A Schur complement for Rydberg atoms with blockade on a graph of five sites and five bonds

The bonds ⟨ij⟩ are 1–2, 1–3, 2–4, 3–4, 4–5. Each atom is 0 or 1 (excited, at energy δ), and bonded atoms are never both excited. Each allowed flip has amplitude −g. Enclose the lowest eigenvalue E₀ for
  (a) g = 1; δ = −4
  (b) g = 1; δ = −2

Bounds, including intermediate ones, are rounded outwards (lower ones down, upper ones up). Percentages come from the rounded numbers as printed.

(a) No off-diagonal element is positive, so by Perron–Frobenius some ground state is nonnegative and has every symmetry. Up to the site permutation (2 3), the amplitudes (with their weights) are ψ₁ on 00000 (1), ψ₂ on 10000 (1), ψ₃ on 01000 (2), ψ₄ on 00010 (1), ψ₅ on 00001 (1), ψ₆ on 10010 (1), ψ₇ on 10001 (1), ψ₈ on 01100 (1), ψ₉ on 01001 (2), ψ₁₀ on 01101 (1). The weight w counts the configurations that share an amplitude. H is symmetric for the squared norm Σ wψ², and ⟨H⟩ = Σ wψ(Hψ)/Σ wψ². On the amplitudes, H acts as
  (Hψ)₁ = −ψ₂ − 2ψ₃ − ψ₄ − ψ₅
  (Hψ)₂ = −ψ₁ − 4ψ₂ − ψ₆ − ψ₇
  (Hψ)₃ = −ψ₁ − 4ψ₃ − ψ₈ − ψ₉
  (Hψ)₄ = −ψ₁ − 4ψ₄ − ψ₆
  (Hψ)₅ = −ψ₁ − 4ψ₅ − ψ₇ − 2ψ₉
  (Hψ)₆ = −ψ₂ − ψ₄ − 8ψ₆
  (Hψ)₇ = −ψ₂ − ψ₅ − 8ψ₇
  (Hψ)₈ = −2ψ₃ − 8ψ₈ − ψ₁₀
  (Hψ)₉ = −ψ₃ − ψ₅ − 8ψ₉ − ψ₁₀
  (Hψ)₁₀ = −ψ₈ − 2ψ₉ − 12ψ₁₀

Single out ψ₁₀, which has the lowest diagonal entry. Call its index a, and write Hₐₖ for the coefficient of ψₖ in (Hψ)ₐ. The block Q of the other amplitudes has no positive off-diagonal element. So for any positive vector u, it exceeds the diagonal matrix of the ratios dₖ = (Qu)ₖ/uₖ by a sum of squares. Eliminating those amplitudes then proves H ≥ E, if E is below every dₖ and Σₖ HₐₖHₖₐ/(dₖ − E) ≤ Hₐₐ − E. With u = (1, …, 1) the ratios are −5, −7, −7, −6, −8, −10, −10, −10, −10, and E = −13 passes:
  1/(−10 + 13) + 2/(−10 + 13) ≤ 1.0000 ≤ −12 + 13 = 1.

With u = (1, 1, 1, 1, 1, 1, 1, 3, 3) the ratios are −5, −7, −11, −6, −12, −10, −10, −26/3, −26/3, and E = −12.74 passes:
  1/(−26/3 + 12.74) + 2/(−26/3 + 12.74) ≤ 0.7365 ≤ −12 + 12.74 = 0.74.

For an upper bound, ψ = (0, 0, 1, 0, 1, 0, 0, 4, 4, 17) has Hψ = (−3, 0, −12, 0, −12, 0, −1, −51, −51, −216) and ⟨H⟩ = (−24 − 12 − 204 − 408 − 3672)/(2 + 1 + 16 + 32 + 289) = −216/17 ≤ −12.7058. Second-order perturbation theory, Hₐₐ − Σₖ HₐₖHₖₐ/(Hₖₖ − Hₐₐ), gives −12 − 1/4 − 1/2 = −12.75, provably too low.

Hence −12.74 ≤ E₀ ≤ −12.7058, a gap of 4.8% of the trial energy's depth below the best unsymmetrized configuration (at −12). Numerically (uncertified) E₀ ≈ −12.7089, so the lower bound has 91% of the slack.

(b) Now
  (Hψ)₁ = −ψ₂ − 2ψ₃ − ψ₄ − ψ₅
  (Hψ)₂ = −ψ₁ − 2ψ₂ − ψ₆ − ψ₇
  (Hψ)₃ = −ψ₁ − 2ψ₃ − ψ₈ − ψ₉
  (Hψ)₄ = −ψ₁ − 2ψ₄ − ψ₆
  (Hψ)₅ = −ψ₁ − 2ψ₅ − ψ₇ − 2ψ₉
  (Hψ)₆ = −ψ₂ − ψ₄ − 4ψ₆
  (Hψ)₇ = −ψ₂ − ψ₅ − 4ψ₇
  (Hψ)₈ = −2ψ₃ − 4ψ₈ − ψ₁₀
  (Hψ)₉ = −ψ₃ − ψ₅ − 4ψ₉ − ψ₁₀
  (Hψ)₁₀ = −ψ₈ − 2ψ₉ − 6ψ₁₀

Single out ψ₁₀. With u = (1, …, 1) the ratios are −5, −5, −5, −4, −6, −6, −6, −6, −6, and E = −7.74 passes:
  1/(−6 + 7.74) + 2/(−6 + 7.74) ≤ 1.7242 ≤ −6 + 7.74 = 1.74.

With u = (2, 1, 3, 1, 3, 1, 2, 5, 5) the ratios are −11/2, −7, −6, −5, −20/3, −6, −6, −26/5, −26/5, and E = −7.38 passes:
  1/(−26/5 + 7.38) + 2/(−26/5 + 7.38) ≤ 1.3762 ≤ −6 + 7.38 = 1.38.

For an upper bound, ψ = (2, 1, 4, 0, 5, 0, 2, 10, 10, 24) has Hψ = (−14, −6, −30, −2, −34, −1, −14, −72, −73, −174) and ⟨H⟩ = (−28 − 6 − 240 − 170 − 28 − 720 − 1460 − 4176)/(4 + 1 + 32 + 25 + 4 + 100 + 200 + 576) = −1138/157 ≤ −7.2484. Second-order perturbation theory gives −6 − 1/2 − 1 = −7.5, provably too low.

Hence −7.38 ≤ E₀ ≤ −7.2484, a gap of 11% of the trial energy's depth below the best unsymmetrized configuration (at −6). Numerically E₀ ≈ −7.2519, so the lower bound has 97% of the slack.